A particle in a floor plan of eight rectangles

· A · · ·
· B C D E
F G H · ·

The columns are 2, 3, 2, 3 and 2 wide, and the rows, from the top, 3, 2 and 1 high. Bound the lowest eigenvalue λ of the continuum −∇² in the lettered region, with ψ = 0 on its walls. How is the kinetic energy shared between the directions?

Bounds, including the ranges in percent, are rounded outwards (lower ones down, upper ones up). Gaps and those ranges come from the printed bounds.

Enlarging the region lowers λ, so the enclosing 12×6 box gives λ ≥ π²(1/144 + 1/36) ≥ 0.3426. Rounding it into a disc of the same area 36 also lowers it (Faber–Krahn), so λ ≥ 2.4048²π/36 ≥ 0.5046. Along a wall-to-wall chord of length ℓ, the kinetic energy is at least π²/ℓ² per unit probability. Summed over the axis-parallel chords through a point, 1/ℓ² is 1/100 + 1/36 = 17/450 in B; 1/49 + 1/36 = 85/1764 in G; 1/100 + 1/9 = 109/900 in C; 1/49 + 1/9 = 58/441 in H; 1/36 + 1/9 = 5/36 in A; 1/100 + 1/4 = 13/50 in D and E; and no less in F. So λ ≥ 17π²/450 ≥ 0.3728.

The inscribed 3×6 rectangle ABG gives λ ≤ 5π²/36 ≤ 1.371. A better trial state mixes the normalized ground states of three rectangles, each extended by zero: u₁ on ABG (3×6, level 1.371), u₂ on BCGH (5×3, level 1.492) and u₃ on BCDE (10×2, level 2.567). Where they overlap, (∫uᵢuⱼ, ∫∇uᵢ·∇uⱼ) is (0.439, 0.295) for u₁u₂; (0.192, 0.0717) for u₁u₃; (0.486, 0.582) for u₂u₃. These are rounded to the safe side, and ψ = 10u₁ + 7u₂ + u₃ has ∫ψ² ≥ 222.104 and ∫|∇ψ|² ≤ 263.657, so λ ≤ 1.188.

Hersch's method gives each shared edge its own number p, and adds p∫ψ² over that edge to the energy on one side and −p∫ψ² on the other, which changes nothing in total. Each rectangle then separates into intervals with these Robin coefficients at their ends (∞ at walls), and λ is at least the lowest rectangle's level. The table gives each interval's two coefficients and its ground state, with rounded constants and coordinates measured within the rectangle, and adds up the exact levels, each rounded down.

rectangle | x ends: ground state | y ends: ground state | level ≥
A | (∞, ∞): sin(πx/3) | (−0.42, ∞): sinh(0.302(3−y)) | 1.096 − 0.092 = 1.004
B | (∞, 0.53): sin(0.732x) | (0.74, 0.42): cos(0.686y − 0.82) | 0.536 + 0.470 = 1.006
C | (−0.53, 1.2): sinh(0.460(2−x) + 0.40) | (0.83, ∞): sin(1.11(2−y)) | −0.212 + 1.225 = 1.013
D | (−1.2, 1.22): sinh(1.20(3−x) + 2.4) | (∞, ∞): sin(πy/2) | −1.440 + 2.467 = 1.027
E | (−1.22, ∞): sinh(1.20(2−x)) | (∞, ∞): sin(πy/2) | −1.441 + 2.467 = 1.026
F | (∞, −2.97): sinh(2.97x) | (∞, ∞): sin(πy) | −8.821 + 9.869 = 1.048
G | (2.97, 0.08): sin(0.517x + 0.17) | (∞, −0.74): sin(0.861y) | 0.267 + 0.740 = 1.007
H | (−0.08, ∞): sin(0.731(2−x)) | (∞, −0.83): sin(0.702y) | 0.534 + 0.492 = 1.026

Hence λ ≥ 1.004, set by A. Subdividing tightens this. Each row below uses the optimal p on its grid for the lower bound, and Rayleigh–Ritz with piecewise biquadratic functions for the upper one. Graded parts grow as 1:3:5:… from both ends.

parts per side | numbers p | functions | lower | upper | gap/upper | time
1 | 8 | 17 | 1.008 | 1.109 | 9.1% | 6 ms
2 equal | 48 | 97 | 1.034 | 1.094 | 5.5% | 9 ms
4 equal | 224 | 449 | 1.058 | 1.087 | 2.7% | 30 ms
8 equal | 960 | 1921 | 1.072 | 1.085 | 1.2% | 80 ms
8 graded | 960 | 1921 | 1.0773 | 1.0835 | 0.57% | 70 ms
16 graded | 3968 | 7937 | 1.0814 | 1.0833 | 0.18% | 0.4 s

The certificate's 1.004 closes 86% of the gap between Faber–Krahn's 0.5046 and the upper bound 1.0833.

Let T be the ground state's kinetic energy along the x axis. Multiplying that term by t is the same as dividing lengths along the axis by √t, and the new level is at most 1.0833 + (t − 1)T.

t | lower | upper | hence
0.25 | 0.52123 | 0.52188 | T ≤ 0.750
0.64 | 0.8457 | 0.8478 | T ≤ 0.660
0.81 | 0.9640 | 0.9666 | T ≤ 0.628
1.21 | 1.1919 | 1.1954 | T ≥ 0.517
1.44 | 1.2982 | 1.3019 | T ≥ 0.488
4 | 2.0356 | 2.0413 | T ≥ 0.317

With 1.0814 ≤ λ ≤ 1.0833, T is 47% to 59% of λ along x (the best trial state has 52.9%).